Quantum bond vibrations in a C₁₆H₁₄⁻ skeleton with two six-membered rings

In a Su–Schrieffer–Heeger model without Coulomb terms, 17 π electrons in all, each of spin ½, move on 16 carbon atoms, bonded along 1–2–3–4–5–6–7–8–9–10–5, 8–14–15–16, 9–11–12–13–14. The one-electron matrix h has −t on each of the 17 bonds, and each t is the coordinate of its own untruncated oscillator, with the potential (t − 1)²/κ and the quantum ω. In units of an unstrained bond's hopping, κ = 1 and ω = 0.2. Enclose the ground energy E, counted from the free oscillators' zero-point energy.

Bounds are rounded outwards (lower ones down, upper ones up), and both terms of a bond's energy are rounded so as to lower it. The tables' gaps come from the printed numbers.

At t = 1, det(x + h) = (x − 1)(x + 1)(x¹⁴ − 16x¹² + 98x¹⁰ − 293x⁸ + 448x⁶ − 330x⁴ + 97x² − 9). The occupied Hückel levels are −2.395, −1.949, −1.577, −1.466, −1.150, −1.000, −0.579, −0.418, 0.418, the last singly, which before rounding give −20.648. A Lewis structure that doubles 1–2, 3–4, 5–10, 6–7, 8–14, 9–11, 12–13, at t = 2, gives E ≤ −7·3 = −21.

At any geometry the electrons' energy is at least −tr|X| + μ, with X = h − μ, and tr|X| ≤ tr(A + XA⁻¹X)/2 for every matrix A > 0. That is quadratic in the t's, so H lies above a set of softened harmonic oscillators. For μ = 0 and a diagonal A, each atom adds −A/2. A bond gains −ct², with c the mean of 1/A on its two atoms, and its ground energy is −c/(1 − κc) + (ω/2)(√(1 − κc) − 1).
A = 2.5, as in McClelland's bound, gives E ≥ −16·1.25 − 17(0.6667 + 0.0226) = −31.7181. Better, take A = 1.9 on the two atoms with one bond, 2.4 on the ten atoms with two bonds and 2.8 on the four atoms with three bonds:
two bonds of type 1–2: c = 215/456, 1 − κc = 241/456, energy −0.8922 − 0.0274
five bonds of type 2–2: c = 5/12, 1 − κc = 7/12, energy −0.7143 − 0.0237
eight bonds of type 2–3: c = 65/168, 1 − κc = 103/168, energy −0.6311 − 0.0217
two bonds of type 3–3: c = 5/14, 1 − κc = 9/14, energy −0.5556 − 0.0199
So E ≥ −(2·1.9 + 10·2.4 + 4·2.8)/2 − 2·0.9196 − 5·0.738 − 8·0.6528 − 2·0.5755 = −31.4026.

From above, relaxing the bonds to t = 1 + κp, with p the bond order, moves the levels to −3.74, −3.08, −2.57, −2.40, −1.87, −1.71, −1.13, −0.78, 0.78, at an elastic cost of 6.602. From the unrounded levels, that determinant gives E ≤ −27.192, and mixing in states with one phonon and one electron–hole pair gives E ≤ −27.334 (20 ms). The tables give upper minus lower bound relative to the upper bound's gain over Hückel, here 6.686. The choice A = |X|, with μ at the Fermi level, makes the inequality exact at one geometry, but here μ lies on the half-filled level, so |X| is singular. The first two rows are worked above, and the last bound is a separate certificate with a full matrix A.
A | E ≥ | gap
a number | −31.7181 | 66%
by number of bonds | −31.4026 | 61%
optimized (20 ms) | −28.169 | 12%

The optimized A leaves frequencies of 0.35 to 0.78 times ω. Against the determinant it loses 0.977, 31% of that in the potential's minimum and 69% in zero-point energy, while the phonon admixture gains 0.142. Uncertified:
bonds | relaxed t | mean t in the lower bound
1–2 | 1.87 | 1.86
2–3 | 1.45 | 1.43
3–4 | 1.74 | 1.76
4–5 | 1.48 | 1.43
5–6 | 1.52 | 1.51
5–10 | 1.56 | 1.60
6–7 | 1.77 | 1.73
7–8 | 1.49 | 1.52
8–9 | 1.52 | 1.50
8–14 | 1.57 | 1.50
9–10 | 1.60 | 1.57
9–11 | 1.50 | 1.51
11–12 | 1.70 | 1.68
12–13 | 1.63 | 1.61
13–14 | 1.60 | 1.61
14–15 | 1.36 | 1.37
15–16 | 1.92 | 1.89

one change | range of relaxed t | E ≥, optimized A | E ≤ | gap
ω = 0.03 | as above | −27.521 | −27.216 | 4.6%
ω = 0.3 | as above | −28.493 | −27.393 | 16%
ω = 0.5 | as above | −29.085 | −27.497 | 23%
ω = 1 | as above | −30.404 | −27.703 | 38%
κ = 0.1 | 1.04 to 1.09 | −21.481 | −21.319 | 24%
κ = 0.2 | 1.09 to 1.18 | −22.250 | −21.988 | 20%
κ = 0.3 | 1.13 to 1.27 | −23.005 | −22.657 | 17%
κ = 1.2 | 1.41 to 2.11 | −29.631 | −28.673 | 12%
κ = 1.5 | 1.49 to 2.41 | −31.825 | −30.685 | 11%